Orientation of ⁸⁸Sr³²S in 1.5 kV/cm

Treat ⁸⁸Sr³²S as a rigid linear rotor with B = 3.53 GHz. A static field of 1.5 kV/cm acts on its dipole of 10.52 D (B3LYP/def2-TZVPPD). The coupling is 0.5034 GHz per D·kV/cm. In units of B, rounded, with constants dropped and nuclear spin ignored,

H = J² − 2.25 cos θ,

where θ is the angle between axis and field. The angular momentum J has projection M = 0 on the field. Bound the lowest energy E in this sector, and its ⟨cos θ⟩. All claims are about this model, not about experiment.

Bounds, including derived ones and the tabulated min U and max U, are rounded outwards (lower ones down, upper ones up). Slacks come from the printed numbers.

Put c = cos θ and write the state's θ dependence as f(c). Then H takes f to −(1 − c²)f″ + 2cf′ + (−2.25c)f. Dropping the derivatives gives E ≥ −2.25, from c = 1. The field-free state f = 1 has ⟨c⟩ = 0 and ⟨c²⟩ = 1/3, so E ≤ 0.0000.

For f = exp(∫W dc) the local energy is

U = −2.25c + 2cW − (1 − c²)(W′ + W²),

and Barta's inequalities put E between its least and greatest values on [−1, 1]. The least is concave in W, so finding a good polynomial W is a convex problem.

W = 0.8 gives U = −0.64 − 0.65c + 0.64c², with minimum −0.805 at c = 0.51.

W = 0.9215 − 0.152c gives U ≈ −0.69716 − 0.12686c + 0.37006c² − 0.28014c³ + 0.0231c⁴, with minima −0.7101 at c = 0.23 and −0.7110 at c = 1.

W = 0.9633 − 0.2404c + 0.062c² gives U ≈ −0.687547 + 0.015755c + 0.029506c² − 0.185345c³ + 0.173397c⁴ − 0.02981c⁵ + 0.003844c⁶, with minima −0.68866 at c = −0.12 and −0.68886 at c = 0.76.

In the table, Ritz's upper bound uses a polynomial f of one degree more than W. Degree 25 gives E ≤ −0.68147308, which is 0.681 below the field-free state's energy. Slack is the distance from min U up to that bound, relative to 0.681. The moments are those of the dual optimum, an uncertified distribution on the lowest points of U.

degree of W | min U | slack | max U | Ritz | ⟨c⟩ | ⟨c²⟩ | time
0 | −0.81 | 19% | 0.7 | −0.639 | 0.549 | 0.301 | 30 ms
1 | −0.711 | 4.3% | 0.11 | −0.68079 | 0.521 | 0.412 | 50 ms
2 | −0.6889 | 1.1% | −0.28 | −0.6814696 | 0.515 | 0.430 | 70 ms
3 | −0.6839 | 0.36% | −0.48 | −0.68147308 | 0.513 | 0.434 | 90 ms
5 | −0.68170 | 0.033% | −0.646 | −0.68147308 | 0.512 | 0.436 | 100 ms
7 | −0.681493 | 0.0029% | −0.6772 | −0.68147308 | 0.512 | 0.437 | 200 ms
10 | −0.68147351 | 6.3×10⁻⁵% | −0.68134 | −0.68147308 | 0.512 | 0.437 | 400 ms

The state of degree 25 has ⟨c⟩ = 0.512 and ⟨c²⟩ = 0.437. Altogether −0.68147351 ≤ E ≤ −0.68147308, or about −2.406 GHz for ⁸⁸Sr³²S. Ritz's bound is at least as close as Barta's in every row. The constant W = 2.25/2 would make U flat, and the bound exact, if the cos²θ coupling were W² ≈ 1.27 in place of 0.

E is concave in the coupling x = 2.25 of cos θ, with slope −⟨cos θ⟩. Lower bounds on either side (each from its own W), with the Ritz bound at x (rounded up), therefore enclose the slope. W of degree 0 gives E ≥ −0.32 at x = 1.25 and E ≥ −1.4 at 3.25, so (−0.32 + 0.68)/1 ≤ ⟨cos θ⟩ ≤ (−0.68 + 1.4)/1, or 0.36 ≤ ⟨cos θ⟩ ≤ 0.72. W of degree 1 gives E ≥ −0.26 at x = 1.25 and E ≥ −1.28 at 3.25, so (−0.26 + 0.68)/1 ≤ ⟨cos θ⟩ ≤ (−0.68 + 1.28)/1, or 0.42 ≤ ⟨cos θ⟩ ≤ 0.60. W of degree 10 gives E ≥ −0.676364 at x = 2.24 and E ≥ −0.686595 at 2.26, so (−0.676364 + 0.681473)/0.01 ≤ ⟨cos θ⟩ ≤ (−0.681473 + 0.686595)/0.01, or 0.5109 ≤ ⟨cos θ⟩ ≤ 0.5122. The mean dipole of ⁸⁸Sr³²S along the field is between 5.374 and 5.389 D.

Gaps and ratios use the printed bounds unless stated. Intermediate decimals and uncertified values are each rounded from full precision. The final lower bound is the table's at degree 10.